Consistent marginals for the spin-½ Heisenberg AB₂ chain with a field along x

Each cell n ∈ ℤ has spins aₙ, bₙ and cₙ of length ½ (ħ = 1), and

H = Σₙ [aₙ·bₙ + aₙ·cₙ + bₙ·aₙ₊₁ + cₙ·aₙ₊₁ − 0.5 (aˣₙ + bˣₙ + cˣₙ)].

Bound the ground-state energy per cell, e, by requiring a cluster's density matrix to look translation invariant.

Gaps and percentages come from the printed, rounded numbers, unless stated otherwise.

On the consecutive sites b₁, c₁, a₂, b₂, c₂, a₃, b₃ (written b₁…b₃), sharing each term equally among its copies gives

K = (1/2) (a₂·b₂ + a₃·b₃ + b₁·a₂ + b₂·a₃ + c₁·a₂ + c₂·a₃) + a₂·c₂ − (1/4) (aˣ₂ + aˣ₃ + cˣ₁ + cˣ₂) − (1/6) (bˣ₁ + bˣ₂ + bˣ₃),

whose translates add up to H. The lowest of the 128 levels of K is −1.8453. So e ≥ −1.846 (bounds are verified and rounded outwards). Averaged over translations, the true state has the same reduced density matrix (marginal) on b₁…b₂ and b₂…b₃, and minimizing ⟨K⟩ under that condition raises the bound to −1.719. To see what matters, each row below requires one more operator to have the same mean on all its copies in the cluster. Each was picked for its gain and simplicity, from up to 13 tried at that step. Any last rows that gained almost nothing are left out.

operator | copies' means in the previous optimal density matrix | e ≥ | part of the full gain so far | lost if only this row is dropped (from unrounded values)
cˣₙ | 0.47, 0.30 | −1.804 | 33% | 15%
bˣₙaˣₙ₊₁bˣₙ₊₁ | −0.074, −0.110 | −1.777 | 54% | under 0.1%
bˣₙ | 0.45, 0.34, 0.32 | −1.762 | 66% | 16%
aₙ·bₙ | −0.35, −0.45 | −1.742 | 82% | 12%
cₙ·aₙ₊₁ | −0.340, −0.394 | −1.740 | 83% | 2%
bₙ·aₙ₊₁ | −0.362, −0.385 | −1.739 | 84% | 0.8%

The multipliers of these conditions add terms that cancel between translates. Rounded, they give the certificate

K′ = 0.9 a₂·b₂ + 0.1 a₃·b₃ + a₂·c₂ + 0.6 b₁·a₂ + 0.4 b₂·a₃ + 0.6 c₁·a₂ + 0.4 c₂·a₃ − 0.25 aˣ₂ − 0.25 aˣ₃ + 0.1 bˣ₁ − 0.6 bˣ₂ + 0.1 cˣ₁ − 0.6 cˣ₂ + 0.2 bˣ₁aˣ₂bˣ₂ − 0.2 bˣ₂aˣ₃bˣ₃.

The lowest of the 128 levels of K′ is −1.7454. So e ≥ −1.746. The last row's −1.739 uses the multipliers before rounding, and the full −1.719 uses all the conditions, in separate certificates.

Matrix-product states of bond dimension χ give e ≤ −1.587 (χ = 2), −1.7037 (χ = 4) and −1.7040 (χ = 8 to 32). The best product state found has −1.2500, so the correlation energy is about 0.4540. The table's three lower bounds impose no condition, equal means for the terms of H, and equal marginals. The gap from the third to −1.7040 is given relative to the correlation energy.

best cluster tried of each length | states | no condition | terms of H | marginals | gap | time
a₁…a₂ | 16 | −2.041 | −2.041 | −2.041 | 74% | 0.01 s
b₁…c₂ | 32 | −1.805 | −1.805 | −1.805 | 22% | 0.01 s
a₁…c₂ | 64 | −1.874 | −1.751 | −1.75001 | 10% | 0.04 s
b₁…b₃ | 128 | −1.846 | −1.739 | −1.719 | 3.3% | 0.1 s
b₁…c₃ | 256 | −1.765 | −1.7134 | −1.7127 | 1.9% | 1 s

Hence −1.7127 ≤ e ≤ −1.7040. The lower bound comes from the marginals on b₁…c₃, by a separate certificate that is not printed. On b₁…c₃, operators outside H close 7% of the gap left at −1.7134.

uncertified mean | optimum on 7 spins | on 8 | trial state
aₙ·bₙ | −0.372 | −0.366 | −0.364
aₙ·cₙ | −0.370 | −0.366 | −0.364
bₙ·aₙ₊₁ | −0.356 | −0.366 | −0.364
cₙ·aₙ₊₁ | −0.372 | −0.366 | −0.364
aˣₙ | −0.270 | −0.278 | −0.292
bˣₙ | 0.390 | 0.388 | 0.396
cˣₙ | 0.379 | 0.388 | 0.396
bˣₙaˣₙ₊₁bˣₙ₊₁ | −0.083 | −0.083 | −0.086

The optimum has entropy 0.74 bits on b₁…b₃ but 1.08 on b₁…b₂, a drop that no translation-invariant state can have. On b₁…c₃ the drop is 0.24 bits.

With coefficient g on O = aˣₙ + bˣₙ + cˣₙ, equal marginals within b₁…c₃ and freshly optimized trial states with χ ≤ 16 give:

g | e ≥ | e ≤ | product state | gap | ⟨O⟩ at the optimum | in the trial state
−0.25 | −1.5887 | −1.5790 | −1.1250 | 2.1% | 0.493 | 0.500
−0.5 | −1.7127 | −1.7040 | −1.2500 | 1.9% | 0.499 | 0.500
−0.75 | −1.8379 | −1.8290 | −1.3750 | 2.0% | 0.503 | 0.500
−1 | −1.965 | −1.954 | −1.500 | 2.4% | 0.508 | 0.500
−1.5 | −2.224 | −2.204 | −1.813 | 5.1% | 0.538 | 0.500